Handy–Bessis bounds for a symmetric top in the potential −3 cos θ − 8 cos⁶θ, with M = 1 and K = 2

A symmetric top, whose axis is at an angle θ to a field, has H = J² + V with V = −3 cos θ − 8 cos⁶θ. Energies are in units of the rotational constant B, and leave out the constant (A − B)K². The angular momentum is M = 1 about the field and K = 2 about the axis, and J is not truncated. Bound the lowest level of this sector, E₀.

Bounds, including derived ones, are rounded outwards (lower ones down, upper ones up). Widths and widening factors come from the printed numbers, and keep two significant digits.

Let z = cos θ, with a prime for d/dz. The lowest state has no node, so μₜ = ∫zᵗ Gψ dz, with G = (1 − z)^(1/2) (1 + z)^(3/2), are the moments of a positive measure. For a test function Gh, (H − E)Gh = GR with
  R = (z² − 1)h″ + (6z − 2)h′ + (−8z⁶ − 3z + 6 − E)h.
At E = E₀, ∫GRψ dz = 0. Taking h = zᵗ gives
  −8μₜ₊₆ − 3μₜ₊₁ + [(t + 2)(t + 3) − E]μₜ − 2tμₜ₋₁ − t(t − 1)μₜ₋₂ = 0
With μ₀ = 1, in terms of E, μ₁, μ₂, μ₃ and μ₄,
  μ₆ = 0.75 − 0.125E − 0.375μ₁
  μ₇ = −0.25 + 1.5μ₁ − 0.125Eμ₁ − 0.375μ₂
  μ₈ = −0.25 − 0.5μ₁ + 2.5μ₂ − 0.125Eμ₂ − 0.375μ₃
  μ₉ = −0.75μ₁ − 0.75μ₂ + 3.75μ₃ − 0.125Eμ₃ − 0.375μ₄

Their Hankel matrix must be positive, also when weighted by 1 − z². For instance,
  μ₄μ₆ − μ₅² = 0.75μ₄ − 0.125Eμ₄ − 0.375μ₁μ₄ − μ₅² ≥ 0
  μ₆μ₈ − μ₇² = (−16 + 2E + 30μ₁ + 108μ₂ − 26Eμ₂ + E²μ₂ − 18μ₃ + 3Eμ₃ − 132μ₁² + 24Eμ₁² − E²μ₁² + 12μ₁μ₂ − 3Eμ₁μ₂ + 9μ₁μ₃ − 9μ₂²)/64 ≥ 0
Where that fails, some h has R > 0, which the integral above forbids at E₀. At E = 3,
  h = z⁴ + 0.4z + 0.76
  h′ = 4z³ + 0.4
  h″ = 12z²
  R = −8z¹⁰ − 3.2z⁷ − 6.08z⁶ − 3z⁵ + 39z⁴ − 8z³ − 13.2z² + 1.32z + 1.48
R is positive for −1 < z < 1, with minimum 0.045 at z ≈ 0.523. As h > 0 too, the local energy E + R/h exceeds E, and E₀ > 3 (Barta).
At E = 3.74,
  h = z⁶ + 0.3z³ + 0.6z² + 0.86z + 1.33
  h′ = 6z⁵ + 0.9z² + 1.2z + 0.86
  h″ = 30z⁴ + 1.8z + 1.2
  R = −8z¹² − 2.4z⁹ − 4.8z⁸ − 9.88z⁷ + 57.62z⁶ − 12z⁵ − 30.9z⁴ + 6.078z³ + 5.376z² − 1.0864z + 0.0858
R is positive for −1 < z < 1, with minimum 0.022 at z ≈ 0.634. Also h > 0, so E₀ > 3.74.
At E = 5,
  h = −z² − 50z − 80
  h′ = −2z − 50
  h″ = −2
  R = 8z⁸ + 400z⁷ + 640z⁶ + 3z³ + 135z² − 106z + 22
R is positive for −1 < z < 1, with minimum 2.8 at z ≈ 0.325. Here h < 0, so the local energy E + R/h is below E, and E₀ < 5.
At E = 3.97,
  h = −z⁶ − z⁵ − 0.6z³ − z² − 2.1z − 2.88
  h′ = −6z⁵ − 5z⁴ − 1.8z² − 2z − 2.1
  h″ = −30z⁴ − 20z³ − 3.6z − 2
  R = 8z¹² + 8z¹¹ + 4.8z⁹ + 8z⁸ + 19.8z⁷ − 41.99z⁶ − 40.03z⁵ + 41.8z⁴ + 7.382z³ − 6.13z² − 0.623z + 0.3536
R is positive for −1 < z < 1, with minimum 0.030 at z ≈ 0.295. Here h < 0, so the local energy E + R/h is below E, and E₀ < 3.97.
The table has the best bounds found as more moments are used, each with an exactly checked h. Diagonalization guides the search for E. The interval's width is relative to the first excitation energy in this sector, E₁ − E₀ ≈ 6.50.

moments up to | matrix size | E₀ | width | seconds
z⁶ | 4 | [−5.1, 7.5] | 1.9 | 0.03
z⁸ | 5 | [0.9, 4.8] | 0.60 | 0.04
z¹⁰ | 6 | [3.2, 4.24] | 0.16 | 0.04
z¹² | 7 | [3.77, 3.95] | 0.028 | 0.05
z¹⁴ | 8 | [3.862, 3.887] | 0.0038 | 0.06
z¹⁶ | 9 | [3.8740, 3.8771] | 4.8×10⁻⁴ | 0.06
z²⁰ | 11 | [3.875686, 3.875718] | 4.9×10⁻⁶ | 0.09
z²⁴ | 13 | [3.87570240, 3.87570263] | 3.5×10⁻⁸ | 0.1

With moments up to z¹²: leaving out the matrix weighted by 1 − z² widens the interval to [−157.8, 3.97], by a factor of 900.

Perturbation theory about the free top multiplies its lowest state by 1 + h₁ + h₂ + …, with
  h₁ = (7395z + 1380z² + 700z³ + 1260z⁴ + 336z⁵ + 1400z⁶)/11550
Its partial sums, of the terms as rounded, compare with the best bounds on E₀ as follows.

order | energy term | sum | (sum − nearer bound)/(E₁ − E₀)
0 and 1 | 345/77 ≈ 4.480519 | 4.480519 | 0.093
2 | ≈ −0.535032 | 3.945487 | 0.011
3 | ≈ −0.078001 | 3.867486 | −0.0013
4 | ≈ 0.002234 | 3.869720 | −9.2×10⁻⁴
5 | ≈ 0.005366 | 3.875086 | −9.5×10⁻⁵
6 | ≈ 0.001075 | 3.876161 | 7.1×10⁻⁵

Let E* be the lowest level for M = 2. With test functions (1 + z)² h,
  R = (z² − 1)h″ + (6z − 4)h′ + (−8z⁶ − 3z + 6 − E)h
  −8μₜ₊₆ − 3μₜ₊₁ + [(t + 2)(t + 3) − E]μₜ − 4tμₜ₋₁ − t(t − 1)μₜ₋₂ = 0
  μ₆ = 0.75 − 0.125E − 0.375μ₁
  μ₇ = −0.5 + 1.5μ₁ − 0.125Eμ₁ − 0.375μ₂
  μ₈ = −0.25 − μ₁ + 2.5μ₂ − 0.125Eμ₂ − 0.375μ₃
At E = 0.47,
  h = z⁶ − 2z⁵ + 2z⁴ − z³ + 0.6z² − 0.03z + 0.22
  h′ = 6z⁵ − 10z⁴ + 8z³ − 3z² + 1.2z − 0.03
  h″ = 30z⁴ − 40z³ + 24z² − 6z + 1.2
  R = −8z¹² + 16z¹¹ − 16z¹⁰ + 8z⁹ − 4.8z⁸ − 2.76z⁷ + 75.77z⁶ − 141.06z⁵ + 96.06z⁴ − 23.33z³ − 0.192z² + 0.1941z + 0.1366
R is positive for −1 < z < 1, with minimum 0.0064 at z ≈ 0.792. Also h > 0, so E* > 0.47.
At E = 0.67,
  h = −z⁶ + z⁴ − z³ − 0.3z² − 0.56z − 0.385
  h′ = −6z⁵ + 4z³ − 3z² − 0.6z − 0.56
  h″ = −30z⁴ + 12z² − 6z − 0.6
  R = 8z¹² − 8z¹⁰ + 8z⁹ + 2.4z⁸ + 7.48z⁷ − 68.25z⁶ + 21z⁵ + 74.33z⁴ − 44.43z³ − 4.119z² + 3.2102z + 0.78795
R is positive for −1 < z < 1, with minimum 0.011 at z ≈ 0.925. Here h changes sign at z ≈ −0.506. Kept only where h < 0, so that hR < 0, the test function is a trial state of energy below E, so E* < 0.67.
Moments up to z²⁴ put E* in [0.56081491, 0.56081506], and E* − E₀ in [−3.31488772, −3.31488734].